Bound states of a waveguide junction with three leads

· · ↑ · A ·
· · B C D E
· F G H · ↓
I J K · · ·
· L M · · ·
· ↓ · · · ·

The lettered columns are 5, 5, 5, 5, 5 and 5 wide, and the rows, from the top, 3, 4, 4, 5 and 5 high. Each arrow continues its row or column to infinity. With hard walls, bound the eigenvalues λₙ of −∇² below the continuum.

Bounds are rounded outwards (lower ones down, upper ones up). Gaps and binding energies come from the printed numbers.

The leads are 5 wide, so the continuum's edge is π²/25 = 0.3947842. Hersch's method gives each shared border its own number p, and adds p∫ψ² over that border to the energy on one side and −p∫ψ² on the other, which changes nothing in total. Each piece then separates into intervals with these Robin coefficients at their ends (∞ at walls), and λ₁ is at least the lowest piece's level. The table gives each interval's two coefficients and its ground state, with rounded constants and coordinates measured within the piece, and adds up the exact levels, each rounded down.

piece | x ends: ground state | y ends: ground state | level ≥
A | (∞, ∞): sin(πx/5) | (−0.57, ∞): sinh(0.522(3−y)) | 0.394 − 0.273 = 0.121
B | (∞, 0.18): sin(0.399x) | (−0.25, 0.53): sinh(0.215(4−y) + 0.43) | 0.159 − 0.047 = 0.112
C | (−0.18, 0.48): sinh(0.133(5−x) + 0.29) | (−0.04, ∞): sin(0.365(4−y)) | −0.018 + 0.133 = 0.115
D | (−0.48, 0.47): cosh(0.480(5−x) + 2.3) | (∞, 0.57): sin(0.586y) | −0.231 + 0.342 = 0.111
E | (−0.47, ∞): sinh(0.461(5−x)) | (0.53, ∞): sin(0.578(4−y)) | −0.213 + 0.334 = 0.121
F | (∞, −0.11): sin(0.222x) | (−0.16, ∞): sin(0.251(4−y)) | 0.049 + 0.062 = 0.111
G | (0.11, 0.29): cos(0.253x − 0.41) | (0.01, 0.25): cos(0.222y − 0.045) | 0.063 + 0.049 = 0.112
H | (−0.29, ∞): sinh(0.243(5−x)) | (∞, 0.04): sin(0.417y) | −0.060 + 0.173 = 0.113
I | (∞, −0.53): sinh(0.524x) | (∞, ∞): sin(πy/5) | −0.276 + 0.394 = 0.118
J | (0.53, 0): cos(0.232(5−x)) | (0.18, 0.16): cos(0.244y − 0.64) | 0.053 + 0.059 = 0.112
K | (0, ∞): cos(πx/10) | (0.1, −0.01): cos(0.121y − 0.69) | 0.098 + 0.014 = 0.112
L | (∞, 0.09): sin(0.363x) | (0.53, −0.18): sinh(0.127y + 0.24) | 0.131 − 0.017 = 0.114
M | (−0.09, ∞): sin(0.243(5−x)) | (∞, −0.1): sin(0.233y) | 0.059 + 0.054 = 0.113

The leads at B, E and L, with p = −0.53, have π²/25 − 0.53² ≥ 0.113. So λ₁ ≥ 0.111.

Cutting off a lead 1.5 widths down with a Robin wall of coefficient κ leaves a tail that costs at least its threshold minus κ². So λₙ is at least the smaller of that and the cut region's n-th level, which finite elements bound by Lehmann–Goerisch. The same functions, with tails that decay at the rate κ, give upper bounds. Binding is the edge minus the upper bound.

n | κ | lower | upper | binding/edge | gap/binding
1 | 0.5182 | 0.126101 | 0.126103 | 68.1% | 0.00074%
2 | 0.4383 | 0.202581 | 0.202584 | 48.7% | 0.0016%
3 | 0.3272 | 0.287689 | 0.287692 | 27.1% | 0.0028%
4 | 0.1661 | 0.367158 | 0.367164 | 7.00% | 0.022%
5 | 0.05282 | 0.391977 | 0.391990 | 0.71% | 0.47%

Neumann cuts at the arrows' tails leave level 6 at or above 0.4201, so exactly five levels lie below the edge. The maps give the trial probabilities in percent (uncertified), with the sign of ψ, or ± where both signs matter.

n = 1, with under 1% in the leads:
 ·  ·  ·  · <1  ·
 ·  ·  2  1 <1 <1
 ·  7 12  1  ·  ·
 1 32 26  ·  ·  ·
 · 10  8  ·  ·  ·

n = 2, with 2% in the leads:
  ·   ·   ·   ·  <1   ·
  ·   · +21 +15  <1  <1
  ·  +1 +26 +13   ·   ·
 <1  −6  ±3   ·   ·   ·
  ·  −8  −5   ·   ·   ·

n = 3, with 4% in the leads:
  ·   ·   ·   ·  <1   ·
  ·   ·  +5  +8  +1  <1
  · −12  ±7  +5   ·   ·
 −1 ±12  ±7   ·   ·   ·
  · +23 +15   ·   ·   ·

n = 4, with 1% in the leads:
  ·   ·   ·   ·  <1   ·
  ·   ·  +1  +5  +2  <1
  ·  +3  −8  +2   ·   ·
+11 +34 −21   ·   ·   ·
  ·  +3  −9   ·   ·   ·

n = 5, with 55% in the leads:
  ·   ·   ·   ·  +4   ·
  ·   ·  −2  +3 +17 +14
  ·  <1  <1  +1   ·   ·
 <1  ±1  +2   ·   ·   ·
  ·  −1  <1   ·   ·   ·